The saturation field of the Hubbard model on a chain with triangles and five sites per cell

Spin-½ electrons move on an infinite one-dimensional lattice with sites A, B, C, D and E in each cell. Each cell's bonds, with the far end's cell offset in brackets, are of four types:
  α: A–B, A–C, A–B(1), A–C(1)
  β: B–C
  γ: B–D, C–D
  δ: D–E
Coordination numbers are 4 for A, B and C, 3 for D, and 1 for E.

  H = −Σ_bonds t T_ij + Σ_sites U d_i,

with T_ij = Σ_σ (c†_iσ c_jσ + h.c.), n_i = n_i↑ + n_i↓ and d_i = n_i↑ n_i↓. Here t = 1 and U = 8. There is n = 1 electron per site. A field adds −ω times the total Sᶻ. What is the least ω = ω_c at which the state with all spins up is a ground state?

Bounds are rounded outwards (lower ones down, upper ones up), and Lanczos's values of Δ up. Percentages come from the printed bounds.

A lower bound on ω_c. The polarized state cannot hop, and is an eigenstate of H with energy 0 per site. If one flipped spin changes H by Δ, a dilute gas of them wins for ω < −Δ. Apply 3 S⁻_A − 2 S⁻_B − 2 S⁻_C + S⁻_D, summed over the cells R with phase exp(ikR) at k = 0. Lanczos's recursion from this state has the diagonal elements 0, 8, ≈7.9904, ≈7.9346, ≈7.7863 and squared couplings 119/9, 19265/1071, ≈6.2494, ≈15.699. Numbers marked ≈ are rounded from exact fractions, which the later steps use. Two vectors give Δ = 4 − √(16 + 119/9) ≤ −1.4057, and further ones −1.6886, −1.7116 and −1.7168.
A larger basis has every configuration, up to translation, that H reaches in a few steps from a flip within one site. With 157 of them, the lowest Δ is about −1.718 at k = 0, −1.696 at π/6, −1.629 at π/3, −1.524 at π/2, −1.394 at 2π/3, −1.259 at 5π/6 and −1.185 at π. At k = 0 the proved bounds are:
steps | configurations | ω_c is at least
1 | 21 | 1.5056
2 | 39 | 1.6915
3 | 59 | 1.7146
4 | 83 | 1.7179
6 | 133 | 1.7184
Going on to 283 configurations adds nothing at this precision.
The flip can also fall apart. A hole at k = 0 changes H by at most −2.7488, and a distant down electron at k = 0 by at most 4.2743, which together prove nothing.

An upper bound. Spread the terms of one cell of H − ωSᶻ − μ Σ n_i over equivalent places in a cluster operator h, or in several (I, II, …). The whole is then a positive sum of symmetric copies of these, so if all spins up is lowest in each, it is an exact ground state. The table has the least ω for which this was proved, with each type of term's total shared equally and with the shares optimized. In equal sharing, each of several clusters counts once for every symmetric copy that it has per cell. The equivalent sites are B ~ C. Sites are named by position, so B1 is site B of cell 1.
row | sites | bonds | equal weights | optimized | excess over 1.7184 | seconds
(a) | B0 C0; D0 E0; B0 D0; A0 B0 | 1β; 1δ; 1γ; 1α | 4.945 | 4.320 | 151% | 0.1
(b) | B0 C0 D0; A0 B0 C0; B0 D0 E0 | 1β 2γ; 2α 1β; 1γ 1δ | 4.119 | 2.864 | 67% | 0.2
(c) | B0 D0 E0; A0 B0 C0 | 1γ 1δ; 2α 1β | 3.347 | 3.004 | 75% | 0.1
(d) | A0 B0 C0 D0; B0 C0 D0 E0 | 2α 1β 2γ; 1β 2γ 1δ | 3.536 | 2.688 | 56% | 0.2
(e) | A0 B0 C0 D0 E0 | 2α 1β 2γ 1δ | 2.684 | 2.684 | 56% | <0.1
(f) | A0 A1 B1 C1 D1 E1 | 4α 1β 2γ 1δ | 2.168 | 2.168 | 26% | 0.4
(g) | A0 B0 C0 D0 E0 B1 C1 | 4α 2β 2γ 1δ | 2.274 | 2.142 | 25% | 2
(h) | A0 B0 A1 B1 C1 D1 E1 | 5α 1β 2γ 1δ | 2.481 | 1.998 | 16% | 2

Row (a), with sites numbered from 1 as listed, has bonds β 12 in I, δ 12 in II, γ 12 in III and α 12 in IV. At ω = 4.33 and μ = 4, take
  h on I = −T_12 + 4.629(d_1 + d_2)/2 − 2.315(n_1 + n_2)/2 − 2.312(Sᶻ_1 + Sᶻ_2)/2.
  h on II = −T_12 − 0.017 d_1 + 8 d_2 + 0.008 n_1 − 4 n_2 − 0.345 Sᶻ_1 − 4.33 Sᶻ_2.
  h on III = −2 T_12 − 0.385 d_1 + 8.017 d_2 + 0.193 n_1 − 4.008 n_2 − 1.724 Sᶻ_1 − 3.985 Sᶻ_2.
  h on IV = −4 T_12 + 8 d_1 + 11.756 d_2 − 4 n_1 − 5.878 n_2 − 4.33 Sᶻ_1 − 4.624 Sᶻ_2.
All spins up has −3.471, −6.3295, −6.6695 and −14.355. With Sᶻ lower by ½, 1, 3/2, … the lowest levels exceed that by about 0.74, 0.003, 1.89, 2.31 on I; 0.001, 0.004, 4.08, 4.68 on II; 0.002, 0.005, 3.67, 5.71 on III; 3.05, 0.01, 7.56, 8.95 on IV. So ω_c ≤ 4.33. The table's 4.320 has a separate certificate, not shown, with less rounded coefficients.

Row (c) has bonds γ 12, δ 23 in I and α 12 13, β 23 in II. At ω = 3.01 and μ = 4.621, take
  h on I = −2 T_12 − T_23 + 1.053 d_1 + 8 d_2 + 8 d_3 − 1.21 n_1 − 4.621 n_2 − 4.621 n_3 − 2.03 Sᶻ_1 − 3.01 Sᶻ_2 − 3.01 Sᶻ_3.
  h on II = −4(T_12 + T_13)/2 − T_23 + 8 d_1 + 14.947(d_2 + d_3)/2 − 4.621 n_1 − 8.032(n_2 + n_3)/2 − 3.01 Sᶻ_1 − 3.99(Sᶻ_2 + Sᶻ_3)/2.
All spins up has −14.477 and −16.153. The levels exceed that by about 0.003, 0.005, 2.40, 2.93, 5.84, 8.05 on I; 1.25, 0.005, 2.53, 1.77, 5.83, 7.00 on II. So ω_c ≤ 3.01. The table's 3.004 has a separate certificate.

Row (d) has bonds α 12 13, β 23, γ 24 34 in I and β 12, γ 13 23, δ 34 in II. At ω = 2.69 and μ = 4.12, take
  h on I = −4(T_12 + T_13)/2 − T_23 − 2(T_24 + T_34)/2 + 8 d_1 + 16(d_2 + d_3)/2 + 8.044 d_4 − 4.12 n_1 − 8.24(n_2 + n_3)/2 − 4.146 n_4 − 2.69 Sᶻ_1 − 5.378(Sᶻ_2 + Sᶻ_3)/2 − 2.271 Sᶻ_4.
  h on II = −T_34 − 0.044 d_3 + 8 d_4 + 0.026 n_3 − 4.12 n_4 − 0.002(Sᶻ_1 + Sᶻ_2)/2 − 0.419 Sᶻ_3 − 2.69 Sᶻ_4.
All spins up has −21.6755 and −5.6495. The levels exceed that by about 1.51, 0.002, 2.76, 2.12, 5.06, 4.98, 9.19, 10.34 on I; 0.0001, 0.0006, 0.001, 0.002, 0.002, 0.003, 2.56, 3.11 on II. So ω_c ≤ 2.69. The table's 2.688 has a separate certificate.

Row (f) has bonds α 13 14 23 24, β 34, γ 35 45, δ 56. At ω = 2.17 and μ = 2.307, take
  h = −4(T_13 + T_14 + T_23 + T_24)/4 − T_34 − 2(T_35 + T_45)/2 − T_56 + 8(d_1 + d_2)/2 + 16(d_3 + d_4)/2 + 8 d_5 + 8 d_6 − 2.307(n_1 + n_2)/2 − 4.614(n_3 + n_4)/2 − 2.307 n_5 − 2.307 n_6 − 2.17(Sᶻ_1 + Sᶻ_2)/2 − 4.34(Sᶻ_3 + Sᶻ_4)/2 − 2.17 Sᶻ_5 − 2.17 Sᶻ_6.
All spins up has −16.96. The levels exceed that by about 0.44, 0.002, 0.71, 0.80, 1.76, 2.24, 3.27, 4.65, 5.74, 7.28, 9.73, 10.85. So ω_c ≤ 2.17. The table's 2.168 has a separate certificate.

Row (h) is best, and equal weights reach only 2.168. Result: 1.7184 ≤ ω_c ≤ 1.998. So no larger complex can lie more than 0.2796 per flip below the best of the trial states. The upper bound comes from row (h), by a separate certificate that is not shown.